A particle in a wavy disc with the harmonics 2, 3 and 4

A hard wall follows (1.5ρ cos t, ρ sin t), with ρ = 1 + 0.1 cos 2t + 0.05 cos 3t + 0.05 cos 4t. Bound the lowest eigenvalue λ of the continuum −∇² inside.

Bounds, including those on the sums u and v, are rounded outwards (lower ones down, upper ones up). Percentages come from the printed bounds.

The area is 1.51125π, so Faber–Krahn gives λ ≥ 3.826. In polar coordinates, these two sums solve −∇²ψ = k²ψ exactly, for k = 2.1 and 2.18:

u = J₀(2.1r) − 0.09 J₁(2.1r) cos θ + 0.72 J₂(2.1r) cos 2θ + 0.24 J₃(2.1r) cos 3θ + 0.84 J₄(2.1r) cos 4θ
v = J₀(2.18r) − 0.2 J₁(2.18r) cos θ + 0.61 J₂(2.18r) cos 2θ + 0.04 J₃(2.18r) cos 3θ + 0.5 J₄(2.18r) cos 4θ

Along the part of the wall that symmetry doesn't repeat, with each term rounded to four decimals and left out if that gives zero:

t | r, θ | u on the wall | v on the wall
0° | 1.800, 0.0° | −0.4022 − 0.0019 + 0.2976 + 0.0999 + 0.2080 = 0.2014 | −0.4011 + 0.0073 + 0.2332 + 0.0171 + 0.1349 = −0.0086
15° | 1.688, 10.1° | −0.3859 − 0.0105 + 0.3058 + 0.0812 + 0.1350 = 0.1256 | −0.3981 − 0.0122 + 0.2471 + 0.0141 + 0.0883 = −0.0608
30° | 1.427, 21.1° | −0.2587 − 0.0286 + 0.2596 + 0.0334 + 0.0112 = 0.0169 | −0.2951 − 0.0554 + 0.2200 + 0.0059 + 0.0074 = −0.1172
45° | 1.166, 33.7° | −0.0225 − 0.0381 + 0.1214 − 0.0095 − 0.0407 = 0.0106 | −0.0689 − 0.0810 + 0.1060 − 0.0017 − 0.0274 = −0.0730
60° | 1.002, 49.1° | 0.1637 − 0.0335 − 0.0386 − 0.0295 − 0.0329 = 0.0292 | 0.1185 − 0.0731 − 0.0342 − 0.0054 − 0.0223 = −0.0165
75° | 0.940, 68.1° | 0.2388 − 0.0194 − 0.1804 − 0.0273 + 0.0011 = 0.0128 | 0.1955 − 0.0427 − 0.1602 − 0.0050 + 0.0008 = −0.0116
90° | 0.950, 90.0° | 0.2268 − 0.2532 + 0.0283 = 0.0019 | 0.1831 − 0.2247 + 0.0193 = −0.0223
105° | 1.014, 111.9° | 0.1503 + 0.0190 − 0.1978 + 0.0328 + 0.0015 = 0.0058 | 0.1049 + 0.0414 − 0.1748 + 0.0060 + 0.0010 = −0.0215
120° | 1.117, 130.9° | 0.0311 + 0.0313 − 0.0434 + 0.0380 − 0.0479 = 0.0091 | −0.0156 + 0.0671 − 0.0380 + 0.0069 − 0.0324 = −0.0120
135° | 1.256, 146.3° | −0.1144 + 0.0345 + 0.1283 + 0.0112 − 0.0521 = 0.0075 | −0.1591 + 0.0715 + 0.1110 + 0.0020 − 0.0350 = −0.0096
150° | 1.427, 158.9° | −0.2587 + 0.0286 + 0.2596 − 0.0334 + 0.0112 = 0.0073 | −0.2951 + 0.0554 + 0.2200 − 0.0059 + 0.0074 = −0.0182
165° | 1.584, 169.9° | −0.3500 + 0.0186 + 0.3216 − 0.0751 + 0.1138 = 0.0289 | −0.3732 + 0.0309 + 0.2656 − 0.0131 + 0.0750 = −0.0148
180° | 1.650, 180.0° | −0.3751 + 0.0137 + 0.3332 − 0.0917 + 0.1672 = 0.0473 | −0.3915 + 0.0193 + 0.2716 − 0.0159 + 0.1097 = −0.0068

A fine grid with a bound on the second derivative proves u ≥ 0.0017 and v ≤ −0.0067 on the whole wall. As v(0) = 1, a nodal domain of v lies inside, so λ ≤ 2.18² = 4.7524. If u were negative somewhere inside, that nodal domain would have the level 2.1², and so by Faber–Krahn an area of at least 1.311π. For r ≤ 0.45, |Jₘ(x)| ≤ (x/2)ᵐ/m! gives u ≥ J₀(0.945) − 0.129 > 0. The remaining area 1.30875π is too small. So u is positive, and by Barta λ ≥ 2.1² = 4.41. Linear programs for the coefficients, which must leave a margin for the gaps in the grid, give:

highest order | lower | upper | gap/upper | time
0 | 1.78 | 6.60 | 73% | 0.2 s
1 | 1.93 | 6.41 | 70% | 0.4 s
2 | 3.90 | 4.91 | 21% | 0.5 s
4 | 4.43 | 4.69 | 5.5% | 0.8 s
7 | 4.498 | 4.567 | 1.5% | 1.0 s
11 | 4.520 | 4.546 | 0.57% | 1.4 s
17 | 4.5282 | 4.5375 | 0.20% | 2.1 s

The best lower bound, 4.5282, beats Faber–Krahn by 18%.